Casimir bounds for spins 1 on a polyhedron of 12 triangles and 2 quadrilaterals

All 10 sites have spin s = 1. H = Σ J Sᵢ·Sⱼ over 22 bonds:
J = 2 on 1–2, 1–4, 1–10, 2–3, 3–4, 3–5, 5–6, 6–7, 6–9, 7–8, 8–9, 8–10
J = 1 on 2–5, 2–7, 2–10, 4–5, 4–9, 4–10, 5–7, 5–9, 7–10, 9–10
Bound E₀, the lowest of its 59,049 energies, by splitting H into solvable pieces.

Bounds are rounded outwards (lower ones down, upper ones up). Gaps, the slack and its shares come from the printed numbers.

If H is a sum of pieces, E₀ is at least the sum of their lowest eigenvalues. S(A) sums the spins on the sites A, so S(A)² = Σ s(s+1) + 2Σ Sᵢ·Sⱼ. Two such spins of sizes a and b, coupled to c (written a ⊗ b → c), have S(A)·S(B) = [c(c+1) − a(a+1) − b(b+1)]/2. Images are under the 8 symmetries generated by (1 3)(5 10)(6 8), (2 4)(7 9) and (1 8)(2 7)(3 6)(4 9).

Minimizing each bond, E₀ ≥ −12×2×1×(1 + 1) − 10×1×(1 + 1) = −68. That would need S₅·S(2,3,4,6,7,9) = −6×2 = −12, below its minimum −7.

A star is a site with some of its neighbours. A linear program shares the couplings among stars:
  0.5 S₅·S(2,3,4,6,7,9) ≥ −0.5×1×(6 + 1) = −3.5; likewise S₁₀·S(1,2,4,7,8,9)
  0.5 S₂·S(1,3,5,7,10) ≥ −0.5×1×(5 + 1) = −3; likewise S₄·S(1,3,5,9,10), S₇·S(2,5,6,8,10) and S₉·S(4,5,6,8,10)
  1.5 S₁·S(2,4,10) ≥ −1.5×1×(3 + 1) = −6; likewise S₃·S(2,4,5), S₆·S(5,7,9) and S₈·S(7,9,10)
Pairs in several pieces get their full J: 1.5 + 0.5 = 2 on 1–2, 1–10; 2×0.5 = 1 on 2–5, 2–7 (and pairs equivalent by symmetry). So E₀ ≥ −2×3.5 − 4×3 − 4×6 = −43. No weights do better: ⟨Sᵢ·Sⱼ⟩ = −1.25 on 1–2, 1–4, 2–3, 3–4, 6–7, 6–9, 7–8, 8–9; −1.5 on 1–10, 2–7, 3–5, 4–9, 5–6, 8–10; −1 on 2–5, 2–10, 4–5, 4–10, 5–7, 5–9, 7–10, 9–10 obeys all such inequalities at this energy. But it makes S(1,2,10)² = 6 + 2×(−1.25 − 1.5 − 1) = −1.5, below its minimum 0.

Adding triangles:
  0.5 S₂·S(1,3,7) ≥ −0.5×1×(3 + 1) = −2; likewise S₄·S(1,3,9), S₇·S(2,6,8) and S₉·S(4,6,8)
  0.5 S₁·S(2,4) ≥ −0.5×1×(2 + 1) = −1.5; likewise S₃·S(2,4), S₆·S(7,9) and S₈·S(7,9)
  0.5 S(1,2,10)² ≥ 0 [8 images]
Pairs in several pieces get their full J: 1 + 2×0.5 = 2 on 1–2; 2×1 = 2 on 1–10; 2×0.5 = 1 on 2–7 (and pairs equivalent by symmetry). Subtract the squares' s(s+1) terms, 12×2 = 24. So E₀ ≥ −4×2 − 4×1.5 − 24 = −38. Bicliques such as S(2,4)·S(1,3,5,10) gain nothing.

S(A)², S(B)² and S(A)·S(B) commute, so mixed pieces are solvable too, bonded or not:
  (1/44) S(1,7,9)·S(2…6) + (1/264) S(1,7,9)² + (1/44) S(2…6)² is least at 3 ⊗ 2 → 1: (1/44)×(−8) + (1/264)×12 + (1/44)×6 = 0 [4 images]
  −(3/22) S₁·S(3,5…9) + (3/88) S(3,5…9)² is least at 1 ⊗ 2 → 3: −(3/22)×2 + (3/88)×6 = −3/44 [4 images]
  −(3/22) S₁·S(3,5,7,8,9) + (1/44) S(3,5,7,8,9)² is least at 1 ⊗ 3 → 4: −(3/22)×3 + (1/44)×12 = −3/22 [4 images]
  (7/44) S(1,10)·S(2,4,8) + (7/44) S(1,10)² + (5/264) S(2,4,8)² is least at 2 ⊗ 3 → 1: (7/44)×(−8) + (7/44)×6 + (5/264)×12 = −1/11 [4 images]
  (29/132) S₂·S(1,3,5,7) + (3/88) S(1,3,5,7)² is least at 1 ⊗ 3 → 2: (29/132)×(−4) + (3/88)×12 = −31/66 [8 images]
  −(1/22) S₂·S(4,6,8,9) + (1/132) S(4,6,8,9)² is least at 1 ⊗ 3 → 4: −(1/22)×3 + (1/132)×12 = −1/22 [4 images]
  (49/44) S₁·S(2,4,10) + (49/264) S(2,4,10)² is least at 1 ⊗ 3 → 2: (49/44)×(−4) + (49/264)×12 = −49/22 [4 images]
  −(2/33) S(1,3)·S(7,9) + (1/33) S(1,3)² − (35/66) S(7,9)² is least at 2 ⊗ 2 → 4: −(2/33)×4 + (1/33)×6 − (35/66)×6 = −107/33 [2 images]
Pairs in several pieces get their full J: 49/44 + 2×29/132 + 7/44 + 2×3/44 + 2×1/22 + 2×1/44 + 1/66 = 2 on 1–2; 6×3/44 + 2/33 + 2×1/44 + 2×1/66 − 4×3/22 = 0 on 1–3; 3×3/44 + 1/22 + 1/44 − 2×3/22 = 0 on 1–5; 2×3/44 + 2×1/22 + 2×1/44 − 2×3/22 = 0 on 1–6; 3×3/44 + 2×1/22 + 5/132 + 1/44 + 1/66 + 1/132 − 1/22 − 2/33 − 2×3/22 = 0 on 1–7; 2×7/44 + 2×3/44 + 2×1/22 − 4×3/22 = 0 on 1–8; 49/44 + 7/22 + 7/44 + 4×3/44 + 3×1/22 = 2 on 1–10; 2×49/132 + 2×3/44 + 4×1/22 + 2×5/132 + 2×1/132 − 2×1/22 − 35/33 = 0 on 2–4; 49/132 + 29/132 + 7/44 + 2×3/44 + 2×1/22 + 1/44 = 1 on 2–5; 4×29/132 + 4×1/44 + 2×1/66 = 1 on 2–7; 4×1/44 − 2×1/22 = 0 on 2–9 (and pairs equivalent by symmetry). Subtract the squares' s(s+1) terms, (311/66)×2 = 311/33. So E₀ ≥ −4×3/44 − 4×3/22 − 4×1/11 − 8×31/66 − 4×1/22 − 4×49/22 − 2×107/33 − 311/33 = −988/33.

Any state's mean energy bounds E₀ from above. A collinear state with 2, 4, 6, 8 down frustrates 1–10, 3–5, 5–7, 5–9, 7–10, 9–10 and gives −10×2 − 6×1 + 4×1 + 2×2 = −18. In a coupled state Sᵢ acts as gᵢS(A) (projection theorem), with g = 1 at first. Joining A to B adds the energy K times the product S(A)·S(B), where K = Σ J gᵢgⱼ over the bonds between them:
  Align S(2,4) to 2: g = 1/2.
  Align S(7,9) to 2: g = 1/2.
  S₆ with S(7,9), 1 ⊗ 2 → 1: product (2 − 2 − 6)/2 = −3, K = 2×2×(1/2) = 2, energy −6; g scales by (2 − 3)/2 = −1/2 and 3/2.
  S(6,7,9) with S₁₀, 1 ⊗ 1 → 2: product (6 − 2 − 2)/2 = 1, K = 2×1×(3/4) = 1.5, energy 1.5; g scales by 1/2 and 1/2.
  S(6,7,9,10) with S₈, 2 ⊗ 1 → 1: product (2 − 6 − 2)/2 = −3, K = 2×2×(3/8) + 2×(1/2) = 2.5, energy −7.5; g scales by (6 − 3)/2 = 3/2 and −1/2.
  S₃ with S(6…10), 1 ⊗ 1 → 2: product (6 − 2 − 2)/2 = 1, K = 0, energy 0; g scales by 1/2 and 1/2.
  S(3,6…10) with S₅, 2 ⊗ 1 → 1: product (2 − 6 − 2)/2 = −3, K = 2×(1/2) + 2×(−3/16) + 2×1×(9/32) = 1.1875, energy −3.5625; g scales by (6 − 3)/2 = 3/2 and −1/2.
  S₁ with S(3,5…10), 1 ⊗ 1 → 2: product (6 − 2 − 2)/2 = 1, K = 2×(9/16) = 1.125, energy 1.125; g scales by 1/2 and 1/2.
  S(1,3,5…10) with S(2,4), 2 ⊗ 2 → 0: product (0 − 6 − 6)/2 = −6, K = 2×2×(1/2)×(1/2) + 2×2×(3/8)×(1/2) + 2×1×(−1/4)×(1/2) + 2×1×(27/128)×(1/2) + 2×1×(9/32)×(1/2) = 255/128, energy −765/64.
So E₀ ≤ −6 + 1.5 − 7.5 − 3.5625 + 1.125 − 765/64 = −1689/64, with S = 0.

method | certified E₀ | relative gap to −28.229
22 bonds | ≥ −68.000 | 141%
+ 234 stars | ≥ −43.000 | 52%
+ 12 triangles | ≥ −38.000 | 35%
+ 39 bicliques | ≥ −38.000 | 35%
34 pieces as above | ≥ −29.940 | 6.1%
best mixed pieces found (0.3 s) | ≥ −29.932 | 6.0%
SDP, ⟨O†O⟩ ≥ 0 for O linear in the spins (12 moments, <0.1 s) | ≥ −39.843 | 41%
SDP, O quadratic (192 moments, 0.2 s) | ≥ −28.749 | 1.8%
collinear | ≤ −18.000 | 36%
coupled | ≤ −26.390 | 6.5%
matrix-product state (51 multiplets kept, S = 0, 0.6 s) | ≤ −28.229 | 0

Uncertified ⟨Sᵢ·Sⱼ⟩, averaged over images, in the matrix-product state (coupled state in brackets): −1.165 (−1.313) on 1–2, −0.882 (−0.469) on 1–10, −0.051 (−0.047) on 2–5, −1.065 (−0.633) on 2–7. The last split's slack, −28.229 + 29.94 = 1.711, divides among its pieces by how far their means in that state (from unrounded correlations) exceed their minima:
piece | mean | minimum | share with images
(29/132) S₂·S(1,3,5,7) + (3/88) S(1,3,5,7)² | −0.406 | −31/66 | 30%
(49/44) S₁·S(2,4,10) + (49/264) S(2,4,10)² | −2.138 | −49/22 | 21%
(7/44) S(1,10)·S(2,4,8) + (7/44) S(1,10)² + (5/264) S(2,4,8)² | −0.018 | −1/11 | 17%
−(3/22) S₁·S(3,5,7,8,9) + (1/44) S(3,5,7,8,9)² | −0.082 | −3/22 | 13%
−(2/33) S(1,3)·S(7,9) + (1/33) S(1,3)² − (35/66) S(7,9)² | −3.163 | −107/33 | 9%
−(1/22) S₂·S(4,6,8,9) + (1/132) S(4,6,8,9)² | −0.028 | −1/22 | 4%
−(3/22) S₁·S(3,5…9) + (3/88) S(3,5…9)² | −0.052 | −3/44 | 4%
(1/44) S(1,7,9)·S(2…6) + (1/264) S(1,7,9)² + (1/44) S(2…6)² | 0.0091 | 0 | 2%